Two charged anyons with statistics parameter 1/4 in a trap, between two solvable couplings

Two anyons in a plane gain the phase exp(iπα), α = 1/4, on exchange, and their wavefunction vanishes at contact. They have H = ½(p₁² + p₂² + r₁² + r₂²) + V in oscillator units, with V = 8/r at distance r. E is the lowest level with relative angular momentum −2 + α and an unexcited centre of mass.

Bounds are rounded outwards (lower ones down, upper ones up), and λ's fraction of the way between the solvable couplings is rounded down. Relative errors come from the printed numbers.

Write the state as f(r) times the free r^(7/4) exp(−r²/4). On f, H = 15/4 + K + V, and means ⟨…⟩ have the weight r^(9/2) exp(−r²/2). Here Krᵏ = k rᵏ − k(k + 7/2) rᵏ⁻². With V = λ/r and ε = E − 15/4, f = Σcₖrᵏ needs k(k + 7/2)cₖ = λcₖ₋₁ + (k − 2 − ε)cₖ₋₂, with c₀ = 1.

To end at degree 3 the series needs ε = 3, and then c₁ = (2/9)λ, c₂ = −3/11 + (2/99)λ², c₃ = −(142/3861)λ + (4/3861)λ³ and c₄ = 1/110 − (2/1053)λ² + (2/57915)λ⁴. The largest zero of c₄, λ² = 55/2 + √493, λ ≈ 7.05008, gives the nodeless ground state f ≈ 1 + 1.567r + 0.7314r² + 0.1037r³.

To end at degree 4 the series needs ε = 4, and then c₁ = (2/9)λ, c₂ = −4/11 + (2/99)λ², c₃ = −(68/1287)λ + (4/3861)λ³, c₄ = 4/165 − (4/1287)λ² + (2/57915)λ⁴ and c₅ = (992/546975)λ − (32/328185)λ³ + (4/4922775)λ⁵. The largest zero of c₅, λ² = 60 + √1368, λ ≈ 9.84817, gives likewise f ≈ 1 + 2.188r + 1.596r² + 0.4692r³ + 0.04764r⁴.

ε(λ) is concave, being a minimum of linear functions, and λ = 8 lies at least 0.33948 of the way from 7.05008 to 9.84817, so ε ≥ 3 + 0.33948 ≥ 3.3394. The two exact states, used as trial states, give the tangents 3 + 0.94992 × 0.37183 ≤ 3.3533 and 4 − 1.84817 × 0.34421 ≤ 3.3639, whose slopes are their means of 1/r. The chord can be rescaled. Give the first problem 0.67 of the relative kinetic energy and 0.619 of the trap, and the second the rest. They use 7.05008(0.67³ × 0.619)^¼ + 9.84817(0.33³ × 0.381)^¼ ≈ 7.9998 of λ, so ε ≥ (23/4)√(0.67 × 0.619) + (27/4)√(0.33 × 0.381) − 11/4 ≥ 3.3464.

At λ = 8 itself, take ε = 3.327, the best from a scan, and stop at degree 4, working with exact coefficients and rounding only for display:
f ≈ 1 + (16/9)r + 0.99047r² + 0.19420r³ + 0.0079748r⁴
(K + V − 3.327)f ≈ 0.0002948r³ + 0.005367r⁴.
Both are positive, so Barta gives ε ≥ 3.327.
With 3.454 and degree 3:
f ≈ 1 + (16/9)r + 0.97893r² + 0.17789r³
(K + V − 3.454)f ≈ −0.0002790r² − 0.08076r³.
Their signs differ everywhere, so the mean energy is lower and ε ≤ 3.454.

⟨Krᵏ⟩ = 0 and ⟨r⟩ = μ = √2 Γ(13/4)/Γ(11/4) ≈ 2.241535 give ⟨r²⟩ = 11/2, ⟨r³⟩ = (13/2)μ, ⟨r⁴⟩ = 165/4, ⟨r⁵⟩ = (221/4)μ, ⟨r⁶⟩ = 3135/8, ⟨r⁷⟩ = (4641/8)μ and ⟨r⁸⟩ = 72105/16. So Barta's unrounded f has ⟨f²⟩ ≈ 240.27, mean 3.327 + 0.02131815 and variance 0.0001031. The series ends at degree 5 with one change of sign at λ ≈ 7.494, where the second level is therefore at least 5, and it rises with λ, so Temple subtracts 0.0001031/(5 − 3.34831815).

Against the estimate ε ≈ 3.34826188 from 14 powers:
method | ε | relative error
chord | ≥ 3.3394 | 0.26%
rescaled chord | ≥ 3.3464 | 0.056%
series of degree 4 | ≥ 3.327 | 0.64%
Temple | ≥ 3.3482557 | 0.00018%
better tangent | ≤ 3.3533 | 0.15%
series of degree 3 | ≤ 3.454 | 3.2%
mean of Barta's f | ≤ 3.348319 | 0.0017%
Hence 7.0982557 ≤ E ≤ 7.098319.